Blume–Capel model on the Lieb lattice, with J₁, J₃, h and D

The infinite Lieb lattice consists of the integer points (x, y) with no odd coordinate (type A) or one (type B), with metric R² = x² + y². Each site has a spin S = 0 or ±1, and H = Σ J SᵢSⱼ + Σ D Sᵢ² − Σ h Sᵢ, counting each pair once, with couplings labelled by symmetry class.

class | R² | example | pairs per site
1 | 1 | (0,0) to (1,0), A–B | 4/3
3 | 4 | (0,0) to (2,0), A–A | 2/3

Bound the ground-state energy per site, E₀, for (J₁, J₃, h, D) = (3, 1, 8, 1), (3, 2, 7, 2), (3, 1, 1, 1) and (−5, 5, 2, 3).

With spatial averages M = ⟨S⟩, Q = ⟨S²⟩ and C = ⟨SᵢSⱼ⟩, the energy per site is E = (4/3)J₁C₁ + (2/3)J₃C₃ − (1/3)hM_A − (2/3)hM_B + (1/3)DQ_A + (2/3)DQ_B. An inequality that holds in every state of a small cluster can be averaged over all the cluster's symmetry images. That makes it a linear constraint on these moments in any configuration, periodic or not. Below, a, b, c, … are the values on a cluster's sites, in order, and brackets give the classes of their pairs. Each step adds a constraint that the last optimum violates, and minimizes E again. The steps were picked from a wider search, with the final certificate known.

For (3, 1, 8, 1), E = −(8/3)M_A − (16/3)M_B + (1/3)Q_A + (2/3)Q_B + 4C₁ + (2/3)C₃. Term by term, E ≥ −38/3 at the moments (M_A, M_B, Q_A, Q_B, C₁, C₃) = (1, 1, 0, 0, −1, −1).
On the site a (1,0) [type B], the integer N = a has ⟨N⟩ = M_B and ⟨N²⟩ = Q_B, so N(N−1) ≥ 0 gives L₁ = −M_B + Q_B ≥ 0. It was −1 at the last optimum; now linear programming gives E ≥ −12 at (1, 1, 0, 1, −1, −1).
On (0,0) [type A], (a)(a−1) ≥ 0 gives L₂ = −M_A + Q_A ≥ 0. It was −1; now E ≥ −35/3 at (1, 1, 1, 1, −1, −1).
On (0,0), (1,0) [types AB; in class 1], (a+2b−1)(a+2b−2) ≥ 0 gives L₃ = 2 − 3M_A − 6M_B + Q_A + 4Q_B + 4C₁ ≥ 0. It was −6; now E ≥ −19/3 at (1, 0, 1, 1, −1, −1).
On the sites of L₃, (a+b)(a+b−1) ≥ 0 gives L₄ = −M_A − M_B + Q_A + Q_B + 2C₁ ≥ 0. It was −1, but (−1, 1, 1, 1, −1, −1) still reaches −19/3.
On (0,0), (2,0) [types AA; in class 3], (a+b)(a+b+1) ≥ 0 gives L₅ = M_A + Q_A + C₃ ≥ 0. It was −1; now E ≥ −37/6 at (0, 3/4, 1, 1, −5/8, −1).
On the sites of L₃, −a − b + ab ≥ −1 in all 3² states, so L₆ = 1 − M_A − M_B + C₁ ≥ 0. It was −3/8; now E ≥ −17/3 at (−1, 1, 1, 1, −1, 0).
On the sites of L₅, a + b + ab ≥ −1 in all 3² states, so L₇ = 1 + 2M_A + C₃ ≥ 0. It was −1; now E ≥ −31/6 at (−1/2, 1, 1/2, 1, −1/2, 0).
The certificate is E + 31/6 = (1/2)L₁ + (1/6)L₄ + (1/6)L₅ + (11/3)L₆ + (1/2)L₇ + (1 − M_B), in which no term is negative. From above, a search of periodic cells suggests S = −1 where x + y ≡ 0 mod 4; S = 0 for 2; otherwise S = +1 (6-site √2×√2 cell). Per cell SᵢSⱼ sums to −4 over 8 and 0 over 4 pairs, which matches the optimum, so E₀ = −31/6.
Relative to the ordering energy (a uniformly random configuration’s energy minus this one’s), 2/3 + 31/6 = 35/6, the gap went 129%, 117%, 111%, 20%, 20%, 17%, 8.6%, 0, and dropping one constraint reopens it to 2.9% (L₅), 17% (L₆) or 8.6% (L₇). Dropping just L₁ or L₄ costs nothing. For general couplings the multipliers are (4J₃ + h + 3D − 4J₁)/6 on L₁, (4J₁ − 4J₃ − h + D)/6 on L₄, (4J₃ + h + D − 4J₁)/6 on L₅, (4J₃ + h − D)/3 on L₆, (4J₁ − h − D)/6 on L₇ and (h − 4J₃ − D)/3 on (1 − M_B). Varying h alone, the proof holds for 7 ≤ h ≤ 9. Below 7 the structure is beaten by S = −1 on type A and S = +1 on type B, with moments (−1, 1, 1, 1, −1, 1). Above 9 it is beaten by S = −1 where x + y ≡ 0 mod 4; otherwise S = +1 (6-site √2×√2 cell), with moments (0, 1, 1, 1, 0, −1).

For (3, 2, 7, 2), E = −(7/3)M_A − (14/3)M_B + (2/3)Q_A + (4/3)Q_B + 4C₁ + (4/3)C₃. With L₁ to L₇, E ≥ −13/3 at (0, 1/2, 1, 1/2, −1/2, −1).
On the straight row a (0,0), b (1,0), c (2,0) [types ABA; ab, bc in class 1; ac in 3], (a+b+c)(a+b+c−1) ≥ 0 gives L₈ = −2M_A − M_B + 2Q_A + Q_B + 4C₁ + 2C₃ ≥ 0. It was −2; now E ≥ −4 at (0, 1, 1, 1, 0, −1).
The certificate is E + 4 = (5/6)L₁ + 2L₆ + (1/3)L₇ + (1/2)L₈ + (4/3)(1 − M_B) + (1/3)(1 − Q_A). Take S = −1 where x + y ≡ 0 mod 4; otherwise S = +1 (6-site √2×√2 cell). Per cell SᵢSⱼ sums to 0 over 8 and −4 over 4 pairs, which matches the optimum, so E₀ = −4.
Relative to the ordering energy, 4/3 + 4 = 16/3, the gap went 6.3%, 0, and dropping one constraint reopens it to 3.5% (L₁), 6.3% (L₆), 6.3% (L₇) or 6.3% (L₈). The simpler choice of S = −1 on type A and S = +1 on type B has moments (−1, 1, 1, 1, −1, 1), so the certificate's nonzero term is L₈ = 2, and it lies (1/2)·2 = 1 above the lower bound.

For (3, 1, 1, 1), E = −(1/3)M_A − (2/3)M_B + (1/3)Q_A + (2/3)Q_B + 4C₁ + (2/3)C₃. With L₁ to L₈, E ≥ −46/15 at (−3/5, 3/5, 1, 1, −1, 1/5).
On the sites of L₈, (a+2b+c)(a+2b+c−1) ≥ 0 gives L₉ = −M_A − M_B + Q_A + 2Q_B + 4C₁ + C₃ ≥ 0. It was −4/5; now E ≥ −8/3 at (−1, 1, 1, 1, −1, 1).
The certificate is E + 8/3 = (1/6)L₆ + (1/6)L₇ + (1/2)L₉ + (1/6)(1 − Q_A) + (1/3)(1 − Q_B) + (11/6)(1 + C₁). Take S = −1 on type A and S = +1 on type B. Per cell SᵢSⱼ sums to −4 over 4 and 2 over 2 pairs, which matches the optimum, so E₀ = −8/3.
Relative to the ordering energy, 2/3 + 8/3 = 10/3, the gap went 12%, 0, and dropping one constraint reopens it to 12% (L₉). Dropping just L₆ or L₇ costs nothing. As M_B = 1 − (3/2)L₆ − (1/2)L₇ + (1/2)L₉ + (1/2)(1 − Q_A) + (1 − Q_B) − (1/2)(1 + C₁), and M_B ≤ 1 always, any configuration within ε of E₀ has 1 − 9ε ≤ M_B ≤ 1.

For (−5, 5, 2, 3), E = −(2/3)M_A − (4/3)M_B + Q_A + 2Q_B − (20/3)C₁ + (10/3)C₃. With L₁ to L₉, E ≥ −59/6 at (1/2, 0, 1/2, 0, 1, −1).
On the sites of L₅, (a+b)(a+b−1) ≥ 0 gives L₁₀ = −M_A + Q_A + C₃ ≥ 0. It was −1; now E ≥ −9 at (0, 0, 1, 0, 1, −1).
On the sites of L₃, (a−b)(a−b+1) ≥ 0 gives L₁₁ = M_A − M_B + Q_A + Q_B − 2C₁ ≥ 0. It was −1; now E ≥ −23/3 at (0, −1, 1, 0, 1, −1).
On the sites of L₃, (a−b)(a−b−1) ≥ 0 gives L₁₂ = −M_A + M_B + Q_A + Q_B − 2C₁ ≥ 0. It was −2; now E ≥ −7 at (0, 0, 1, 1, 1, −1).
On the sites of L₈, (a−2b+c)(a−2b+c+1) ≥ 0 gives L₁₃ = M_A − M_B + Q_A + 2Q_B − 4C₁ + C₃ ≥ 0. It was −2; now E ≥ −37/9 at (1, 2/3, 1, 1, 5/6, 0).
On the sites of L₅, −a − b + ab ≥ −1 in all 3² states, so L₁₄ = 1 − 2M_A + C₃ ≥ 0. It was −1; now E ≥ −35/9 at (0, −2/3, 1, 1, 2/3, −1).
On the sites of L₈, −ab + ac − bc ≥ −1 in all 3³ states, so L₁₅ = 1 − 2C₁ + C₃ ≥ 0. It was −4/3; now E ≥ −5/2 at (1/2, 1, 1/2, 1, 1/2, 0).
The certificate is E + 5/2 = (1/3)L₁ + (1/6)L₁₀ + (5/6)L₁₃ + (2/3)L₁₄ + (5/3)L₁₅ + (1/6)(1 − M_B). Take S = 0 where x + y ≡ 0 mod 4; otherwise S = +1 (6-site √2×√2 cell). Per cell SᵢSⱼ sums to 4 over 8 and 0 over 4 pairs, which matches the optimum, so E₀ = −5/2.
Relative to the ordering energy, 2 + 5/2 = 9/2, the gap went 163%, 144%, 115%, 100%, 36%, 31%, 0, and dropping one constraint reopens it to 1.9% (L₁), 1.9% (L₁₀), 7.4% (L₁₃), 5.6% (L₁₄) or 31% (L₁₅). For general couplings the multipliers are (4J₁ + 4J₃ − h + D)/3 on L₁, (4J₁ + 4J₃ − h + D)/6 on L₁₀, (h + D − 4J₁ − 4J₃)/6 on L₁₃, (h − 2J₁ − 2J₃)/3 on L₁₄, (2J₁ + 4J₃ − h − D)/3 on L₁₅ and (5h − 4J₁ − 4J₃ − 3D)/6 on (1 − M_B). Varying h alone, the proof holds for 9/5 ≤ h ≤ 3. Below 9/5 the structure is beaten by S = −1 where x + y ≡ 0 mod 4; S = +1 for 2; otherwise S = 0 (6-site √2×√2 cell), with moments (0, 0, 1, 0, 0, −1). Above 3 it is beaten by S = +1 everywhere, with moments (1, 1, 1, 1, 1, 1).

The searches whose results were kept took 0.2 s.